Weighted clusters for a compass-type model on a partly bond-decorated star lattice, K = (−1, −0.5)

Spins 1/2 with Pauli matrices σ = (X, Y, Z) sit on the infinite star lattice with an extra site on each bond of one kind. Its 2D cell has twelve sites (A1 to A6, B1 to B6), and A4(−1,1) is A4 shifted by (−1,1) cells. Each cell's 15 bonds form two symmetry classes:
class 1, K₁ = −1: x-bonds A1–B1, A2–B2, A3–B5, A4–B3, A5–B4, A6–B6; y-bonds A1–B4, A2–B3, A3–B1, A4–B6, A5–B5, A6–B2 (making hexagons)
class 2, K₂ = −0.5: z-bonds A1–A2, A3–A4(−1,1), A5–A6(0,1) (original bonds, making dimers)
H = Σ K σᵞᵢσᵞⱼ counts each bond once. Here γ is the bond's own axis. Bound the ground-state energy per site, e.

Bounds are rounded outwards (lower ones down, upper ones up). Gaps and percentages come from the printed numbers.

Let k₁, k₂ be the means of ⟨σᵞσᵞ⟩ over each class. Then e = −k₁ − 0.125 k₂. A symmetry that permutes the bonds' axes permutes X, Y and Z with them, by a rotation that includes time reversal if the permutation is odd. A site's half of its bonds splits by axis into anticommuting sums, with norms (0.5, 0.5, 0.25) at A1 and (0.5, 0.5) at B1. Their squares add, so e ≥ −(1/2)√(0.5² + 0.5² + 0.25²) − (1/2)√(0.5² + 0.5²) ≥ −0.7286.

Any state bounds e from above. These repeat a unit along the given cell vectors, perhaps with commuting or disjoint gates on top, so that interval arithmetic can evaluate them on the infinite lattice.
optimized unit | repeated by | e ≤
twelve unentangled spins | (1,0) (0,1) | −0.5 + 10⁻⁶
twelve spins with 15 commuting gates exp(−iθSᶻSᶻ), one a bond, in local axes | (1,0) (0,1) | −0.6368
one 12-site cluster | (1,0) (0,1) | −0.6707
one 12-site cluster joined by two 4-site gates | (1,0) (0,1) | −0.6785

For Anderson's cluster bound, spread one cell's total couplings, −12 for k₁ and −1.5 for k₂, over the matching terms in a cluster, to make an operator W. Averaged over its symmetry copies, ⟨W⟩ = 12e in the ground state, so e ≥ λ/12 for its lowest eigenvalue λ. The weights can be tuned, and other terms added with weights that cancel over equivalent places, since neither changes that average. These are five of 44 clusters tried with tuned weights, each the best trade-off of bound and simplicity in its size range, except IV, picked as a weaker contrast:
I, A1 with its three neighbours: A1, A2, B1, B4
II, B1 with its two neighbours and four further sites: B1, A1, A3, B4, B5, A2, A4(−1,1)
III, a class-1 hexagon with its three neighbours: A1, B1, A3, B5, A5, B4, A2, A6(0,1), A4(−1,1)
IV, a class-2 bond with its four neighbours and four further sites: A1, A2, B1, B2, B3, B4, A3, A4, A5, A6
V, A1 with its three neighbours and seven further sites: A1, A2, B1, B4, A3, A5, B5, B2, B3, A6(0,1), A4(−1,1)

The table has certified lower bounds on e, with the number of free weights in brackets. The gap is from a row's best bound to the best trial state's energy, relative to that energy's magnitude, 0.6785.
cluster | sites | bonds by class | equal weights | tuned weights | added pair terms | added four-site terms | gap | seconds
I | 4 | 2+1 | −0.7181 | none free | none free | none free | 5.8% | <0.1
II | 7 | 4+2 | −0.6952 | −0.6816 (1) | −0.6816 (12) | −0.6816 (63) | 0.46% | 0.2
III | 9 | 6+3 | −0.6796 | none free | none free | none free | 0.16% | <0.1
IV | 10 | 8+1 | −0.7453 | −0.6918 (1) | −0.6918 (7) | not run | 2.0% | 0.2
V | 11 | 8+3 | −0.6907 | −0.6796 (4) | −0.6796 (45) | not run | 0.16% | 2
The 9 sites of III beat the 10 of IV by 0.0122.

Number the sites of III from 1 to 9. Equal weights put −2 for k₁ on 1–2, 1–6, 2–3, 3–4, 4–5, 5–6; −0.5 for k₂ on 1–7, 3–9, 5–8. Interval Cholesky factorization proves W ≥ −8.1543, so e ≥ −0.6796.

So −0.6796 ≤ e ≤ −0.6785. Diagonalizing 12 sites with periods (1,0) (0,1) gives an uncertified −0.6795.

Reusing cluster III, without added terms, at other values of K₂ gives these bounds, beside its uncertified means:
K₂ | e ≥ | k₁ | k₂
−1.1 | −0.7262 | 0.61 | 0.41
−0.9 | −0.7072 | 0.63 | 0.35
−0.7 | −0.6916 | 0.64 | 0.28
−0.3 | −0.6714 | 0.66 | 0.12
−0.1 | −0.6672 | 0.67 | 0.04
0.3 | −0.6714 | 0.66 | −0.12
Used as a trial state at another K₂, the original ground state has energy e + (0.25 k₂)(K₂ + 0.5), which can't be below that row's bound. Since e ≤ −0.6785, K₂ = −0.3 gives k₂ ≥ (−0.6714 + 0.6785)/0.05 ≥ 0.142 and K₂ = −0.7 gives k₂ ≤ (−0.6916 + 0.6785)/(−0.05) ≤ 0.262.